From DQG towards DQG+T1+T2, one inequality at a time: NSN⁺, (7e, 6o)

The model geometry is linear, with these bond lengths in Å: each N–S 1.50. H is the Coulomb Hamiltonian of 7 electrons in the 6 natural orbitals of a ²B₂g CASSCF/cc-pVDZ solution, with 11 inner orbitals (5 ag, 4 b₁u, 1 b₂u, 1 b₃u) kept full. This finite model is defined by its integrals in double precision, and its lower bounds say nothing about the continuum.

Orbitals (D2h labels; main atomic weights):
1 (b₂u): π(N–S); S 3p 60%, N 2p 39%
2 (b₃u): π(N–S); S 3p 61%, N 2p 38%
3 (b₃g): nonbonding π; N 2p 96%
4 (b₂g): nonbonding π; N 2p 97%
5 (b₂u): π*(N–S); N 2p 61%, S 3p 39%
6 (b₃u): π*(N–S); N 2p 61%, S 3p 38%

The determinant Φ with occupations |222100⟩ and unpaired spins up lies at −505.7798 hartree. E is H's lowest doublet eigenvalue, in millihartree (mEh) from there, and −E will be called the correlation energy. Starting from the DQG lower bound, how much does each short violated inequality of type T1 or T2 buy?

Energy bounds are rounded outwards (lower ones down, upper ones up). The gaps and percentages that follow come from the printed numbers.

⟨H⟩ is linear in the one- and two-electron density matrices (the moments), so its minimum under conditions that every state obeys is a lower bound, here certified in interval arithmetic. The minimizing moments are called the optimum. With annihilators a, occupations n = a†a and their total N, ⟨B†B⟩ ≥ 0 for any linear combination B of monomials aa (D), a†a† (Q) or a†a (G). For aaa (T1) or a†aa (T2), the three-electron terms cancel in ⟨B†B + BB†⟩ ≥ 0. With S_z = S = 1/2, the sum rules are ⟨X(N↑ − 4)⟩ = ⟨X(N↓ − 3)⟩ = ⟨XS₊⟩ = 0 for X = 1 or a†a.

Full CI (51 ²B₂g functions) gives a state Ψ with the leading weights |222100⟩ 0.858, |212101⟩ 0.036, |220120⟩ 0.030, |221011⟩ 0.020, |211210⟩ 0.014, |202102⟩ 0.011 and occupations 1.973, 1.905, 1.885, 0.992, 0.139, 0.106. Another doublet lies only about 3.1 mEh higher, so an optimum may resemble a mixture of states more than Ψ. Ψ proves E ≤ −138.70 and is numerically exact, so a lower bound's gap to that is its own slack. DQG gives E ≥ −165.5, a gap of 19% of the correlation energy, and DQG+T1+T2 gives E ≥ −142.76 (2.9%, in 1 s). Each step below finds a few monomials that expose a violation in the last optimum, imposes the condition on all their combinations (a small block of its matrix), and minimizes again. Progress is given as a share of the way from DQG to DQG+T1+T2. Moments are uncertified, and those of the DQG optimum include the occupations 1.920, 1.913, 1.463, 1.384, 0.157, 0.163.

Step 1. The optimum violates T1 on orbitals 2 [π(N–S)], 4 [nonbonding π] and 6 [π*(N–S)]. For B = a₆↓a₄↓a₂↓ (braces are anticommutators), {B†, B} = n₂↓n₄↓n₆↓ + (1−n₂↓)(1−n₄↓)(1−n₆↓) = 1 − n₂↓ − n₄↓ − n₆↓ + n₂↓n₄↓ + n₂↓n₆↓ + n₄↓n₆↓ has the rounded mean 0.000 in Ψ, but −0.030 in that optimum. Then E ≥ −163.4, up by 2.1, and 9.2% of the way.

Step 2. The optimum violates T2 on orbitals 3, 4 [nonbonding π] and 5, 6 [π*(N–S)]. Take B₁ = a†₄↑a₃↓a₃↑ and B₂ = a†₆↑a₅↑a₃↓.
rounded mean of | Ψ | after step 1
{B₁†, B₁} = n₃↑n₃↓(1−n₄↑) + (1−n₃↑)(1−n₃↓)n₄↑ = n₄↑ + n₃↑n₃↓ − n₃↑n₄↑ − n₃↓n₄↑ | 0.059 | 0.079
{B₂†, B₂} = n₃↓n₅↑(1−n₆↑) + (1−n₃↓)(1−n₅↑)n₆↑ | 0.033 | −0.005
{B₁†, B₂} = −[n₃↓ + (1−n₃↓)]a†₃↑a†₆↑a₅↑a₄↑ = −a†₃↑a†₆↑a₅↑a₄↑ | 0.034 | 0.051
The last column's −0.005 for B₂ is already impossible, and the cross term makes it worse. For B = B₁ − 2B₂, ⟨B†B + BB†⟩ = 0.079 − 4×0.005 − 4×0.051 = −0.145, against 0.055 in Ψ. Then E ≥ −162.7, up by 0.7, and 12% of the way.

Step 3. The optimum violates T2 on orbitals 3, 4 [nonbonding π] and 5, 6 [π*(N–S)]. Take B₁ = a†₆↑a₅↓a₄↓ and B₂ = a†₅↑a₅↓a₃↓.
rounded mean of | Ψ | after step 2
{B₁†, B₁} = n₄↓n₅↓(1−n₆↑) + (1−n₄↓)(1−n₅↓)n₆↑ = n₆↑ + n₄↓n₅↓ − n₄↓n₆↑ − n₅↓n₆↑ | 0.031 | 0.068
{B₂†, B₂} = n₃↓(1−n₅↑)n₅↓ + (1−n₃↓)n₅↑(1−n₅↓) | 0.008 | 0.029
{B₁†, B₂} = −[n₅↓ + (1−n₅↓)]a†₄↓a†₅↑a₆↑a₃↓ = −a†₄↓a†₅↑a₆↑a₃↓ | 0.004 | 0.059
In the last column the cross term's size exceeds the Cauchy–Schwarz limit √(0.068×0.029) = 0.044. For B = B₁ − B₂, ⟨B†B + BB†⟩ = 0.068 + 0.029 − 2×0.059 = −0.021, against 0.031 in Ψ. Then E ≥ −162.5, up by 0.2, and 13% of the way.

Step 4. The optimum violates T1 on orbitals 1, 2 [π(N–S)], 3, 4 [nonbonding π] and 5, 6 [π*(N–S)]. Take B₁ = a₆↓a₃↓a₁↓, B₂ = a₅↓a₄↓a₁↓ and B₃ = a₅↓a₃↓a₂↓.
rounded mean of | Ψ | after step 3
{B₁†, B₁} = n₁↓n₃↓n₆↓ + (1−n₁↓)(1−n₃↓)(1−n₆↓) = 1 − n₁↓ − n₃↓ − n₆↓ + n₁↓n₃↓ + n₁↓n₆↓ + n₃↓n₆↓ | 0.021 | 0.045
{B₂†, B₂} = n₁↓n₄↓n₅↓ + (1−n₁↓)(1−n₄↓)(1−n₅↓) | 0.009 | 0.010
{B₃†, B₃} = n₂↓n₃↓n₅↓ + (1−n₂↓)(1−n₃↓)(1−n₅↓) | 0.009 | 0.006
{B₁†, B₂} = [n₁↓ + (1−n₁↓)]a†₃↓a†₆↓a₅↓a₄↓ = a†₃↓a†₆↓a₅↓a₄↓ | −0.009 | −0.029
{B₁†, B₃} = [n₃↓ + (1−n₃↓)]a†₁↓a†₆↓a₅↓a₂↓ = a†₁↓a†₆↓a₅↓a₂↓ | −0.011 | −0.023
{B₂†, B₃} = [n₅↓ + (1−n₅↓)]a†₁↓a†₄↓a₃↓a₂↓ = a†₁↓a†₄↓a₃↓a₂↓ | 0.001 | −0.012
For B = B₁ + B₂ + B₃, the last column gives ⟨B†B + BB†⟩ = 0.045 + 0.010 + 0.006 − 2×0.029 − 2×0.023 − 2×0.012 = −0.067, against 0.001 in Ψ. Then E ≥ −161.8, up by 0.7, and 16% of the way.

Step 5. The optimum violates T1 on orbitals 3, 4 [nonbonding π] and 6 [π*(N–S)]. Take B₁ = a₆↓a₆↑a₃↓ and B₂ = a₄↓a₄↑a₃↓.
rounded mean of | Ψ | after step 4
{B₁†, B₁} = n₃↓n₆↑n₆↓ + (1−n₃↓)(1−n₆↑)(1−n₆↓) = 1 − n₃↓ − n₆↑ − n₆↓ + n₃↓n₆↑ + n₃↓n₆↓ + n₆↑n₆↓ | 0.047 | 0.425
{B₂†, B₂} = n₃↓n₄↑n₄↓ + (1−n₃↓)(1−n₄↑)(1−n₄↓) | 0.026 | 0.012
{B₁†, B₂} = [n₃↓ + (1−n₃↓)]a†₆↑a†₆↓a₄↓a₄↑ = a†₆↑a†₆↓a₄↓a₄↑ | −0.004 | −0.102
In the last column the cross term's size exceeds the Cauchy–Schwarz limit √(0.425×0.012) = 0.071. For B = B₁ + 3B₂, ⟨B†B + BB†⟩ = 0.425 + 9×0.012 − 6×0.102 = −0.079, against 0.257 in Ψ. Then E ≥ −161.7, up by 0.1, and 17% of the way.

Step 6. The optimum violates T1 on orbitals 1 [π(N–S)], 3 [nonbonding π] and 5 [π*(N–S)]. Take B₁ = a₃↓a₃↑a₁↓ and B₂ = a₅↓a₅↑a₁↓.
rounded mean of | Ψ | after step 5
{B₁†, B₁} = n₁↓n₃↑n₃↓ + (1−n₁↓)(1−n₃↑)(1−n₃↓) = 1 − n₁↓ − n₃↑ − n₃↓ + n₁↓n₃↑ + n₁↓n₃↓ + n₃↑n₃↓ | 0.911 | 0.540
{B₂†, B₂} = n₁↓n₅↑n₅↓ + (1−n₁↓)(1−n₅↑)(1−n₅↓) | 0.040 | 0.020
{B₁†, B₂} = [n₁↓ + (1−n₁↓)]a†₃↑a†₃↓a₅↓a₅↑ = a†₃↑a†₃↓a₅↓a₅↑ | −0.177 | −0.130
In the last column the cross term's size exceeds the Cauchy–Schwarz limit √(0.540×0.020) = 0.104. For B = B₁ + 4B₂, ⟨B†B + BB†⟩ = 0.540 + 16×0.020 − 8×0.130 = −0.180, against 0.135 in Ψ. Then E ≥ −161.5, up by 0.2, and 18% of the way.

Step 7. The optimum violates T1 on orbitals 2 [π(N–S)], 3, 4 [nonbonding π] and 5, 6 [π*(N–S)]. Take B₁ = a₆↓a₄↓a₃↓ and B₂ = a₆↓a₅↓a₂↓.
rounded mean of | Ψ | after step 6
{B₁†, B₁} = n₃↓n₄↓n₆↓ + (1−n₃↓)(1−n₄↓)(1−n₆↓) = 1 − n₃↓ − n₄↓ − n₆↓ + n₃↓n₄↓ + n₃↓n₆↓ + n₄↓n₆↓ | 0.046 | 0.017
{B₂†, B₂} = n₂↓n₅↓n₆↓ + (1−n₂↓)(1−n₅↓)(1−n₆↓) | 0.033 | 0.014
{B₁†, B₂} = [n₆↓ + (1−n₆↓)]a†₃↓a†₄↓a₅↓a₂↓ = a†₃↓a†₄↓a₅↓a₂↓ | −0.034 | −0.025
In the last column the cross term's size exceeds the Cauchy–Schwarz limit √(0.017×0.014) = 0.015. For B = B₁ + B₂, ⟨B†B + BB†⟩ = 0.017 + 0.014 − 2×0.025 = −0.019, against 0.011 in Ψ. Then E ≥ −161.3, up by 0.2, and 18% of the way.

Step 8. The optimum violates T1 on orbitals 2 [π(N–S)], 4 [nonbonding π] and 6 [π*(N–S)]. Take B₁ = a₆↑a₄↓a₂↑ and B₂ = a₆↓a₄↑a₂↑.
rounded mean of | Ψ | after step 7
{B₁†, B₁} = n₂↑n₄↓n₆↑ + (1−n₂↑)(1−n₄↓)(1−n₆↑) = 1 − n₂↑ − n₄↓ − n₆↑ + n₂↑n₄↓ + n₂↑n₆↑ + n₄↓n₆↑ | 0.029 | 0.018
{B₂†, B₂} = n₂↑n₄↑n₆↓ + (1−n₂↑)(1−n₄↑)(1−n₆↓) | 0.012 | 0.005
{B₁†, B₂} = [n₂↑ + (1−n₂↑)]a†₄↓a†₆↑a₆↓a₄↑ = a†₄↓a†₆↑a₆↓a₄↑ | −0.013 | −0.018
In the last column the cross term's size exceeds the Cauchy–Schwarz limit √(0.018×0.005) = 0.009. For B = B₁ + B₂, ⟨B†B + BB†⟩ = 0.018 + 0.005 − 2×0.018 = −0.013, against 0.015 in Ψ. Then E ≥ −161.1, up by 0.2, and 19% of the way.

Some later steps, taken in the same way:
step | type | the block's lowest eigenvalue | E ≥ | of the way | gap over −E
10 | T1 | −0.0068 | −161.0 | 20% | 16%
15 | T1 | −0.0051 | −160.3 | 23% | 16%
20 | T1 | −0.0037 | −159.9 | 25% | 15%
30 | T1 | −0.0044 | −159.2 | 28% | 15%
40 | T2 | −0.0029 | −158.8 | 29% | 14%

At step 10, withdrawing the block of step 1, 2, 3, 4, 5, 6, 7 or 8 would cost 1.5, 0.4, 0.1, 1.4, under 0.1, 0.1, 0.2 or 0.1 mEh. After step 40, the whole matrices still have an eigenvalue of −0.016 in T1 and −0.023 in T2.